Charge transfer with three strictly correlated electrons on 5 sites of a square lattice

A finite lattice model has three electrons, at most one per site. The sites are A (0,0), B (1,0), C (5,0), D (5,1), E (6,1):

  A B       C
            D E

The gate-screened pair energy 120(1/r − 1/√(r² + 4)) is rounded to w = 66, 36, 3, 3, 2, 2, 1 at squared distances r² = 1, 2, 16, 17, 25, 26, 37. For 0 ≤ x ≤ 0.6 the mean occupations are ρ = A 1 − x, B 0.9 − x, C 0.4 + x, D 0.4, E 0.3 + x. A plan is a mixture of configurations (lists of occupied sites) with these means, and V(x) is the least mean repulsion of any plan.

The pair energies are
   B C  D  E
A 66 2  2  1
B    3  3  2
C      66 36
D         66

Lower bounds. For a potential u on the sites, let c be the least of repulsion minus summed u over the 10 configurations. Averaging over a plan gives V(x) ≥ c + Σ u_i ρ_i(x), a line of slope u_C + u_E − u_A − u_B. Each u below is optimal at the stated x, and a configuration that attains c is in brackets.
1. At x = 0, u = (30, 32, 2, 2, 0) has c = 71 − 64 = 7 (ABC) and Σuρ = 60.4 − 60x, so V ≥ 67.4 − 60x.
2. At x = 0.6, u = (0, 2, 99, 129, 98) has c = 70 − 228 = −158 (ACD) and Σuρ = 122.4 + 195x, so V ≥ −35.6 + 195x.
3. Lines 1 and 2 cross at x ≈ 0.40, where u = (0, 2, 1, 31, 0) has c = 71 − 33 = 38 (ABD) and Σuρ = 14.6 − x, so V ≥ 52.6 − x.
4. Lines 1 and 3 cross at x ≈ 0.25, where u = (30, 32, 31, 31, 0) has c = 71 − 93 = −22 (ABC) and Σuρ = 83.6 − 31x, so V ≥ 61.6 − 31x.

Upper bounds. At both ends, and wherever the highest line changes, a plan attains it:
x = 0: 0.4 ABD + 0.3 ABC + 0.2 ABE + 0.1 ACE costs 0.4·71 + 0.3·71 + 0.2·69 + 0.1·39 = 67.4.
Lines 1 and 4, x = 5.8/29 = 0.2: 0.4 ABD + 0.3 ACE + 0.2 BCE + 0.1 ABC costs 0.4·71 + 0.3·39 + 0.2·41 + 0.1·71 = 55.4.
Lines 4 and 3, x = 9/30 = 0.3: 0.3 ABD + 0.3 ACE + 0.3 BCE + 0.1 ACD costs 0.3·71 + 0.3·39 + 0.3·41 + 0.1·70 = 52.3.
Lines 3 and 2, x = 88.2/196 = 0.45: 0.3 ACE + 0.3 BCE + 0.25 ACD + 0.15 BDE costs 0.3·39 + 0.3·41 + 0.25·70 + 0.15·71 = 52.15.
x = 0.6: 0.3 ACE + 0.3 BCE + 0.3 CDE + 0.1 ACD costs 0.3·39 + 0.3·41 + 0.3·168 + 0.1·70 = 81.4.
Mixing neighbouring plans attains it in between, so V is exact throughout. Its greatest sag below its end-to-end chord is 25.75, and relative to that the largest gap was 35% with 2 lines and 5.7% with 3.

At a kink two potentials are optimal, so their difference stops a combination of counts n from fluctuating:
x | slope | in every optimal plan
0.2 | −60 → −31 | n(CD) = 1
0.3 | −31 → −1 | n(DE) = 1
0.45 | −1 → 195 | n(AB) = 1
For any bias b between −1 and 195, V(x) − bx is least at x = 0.45.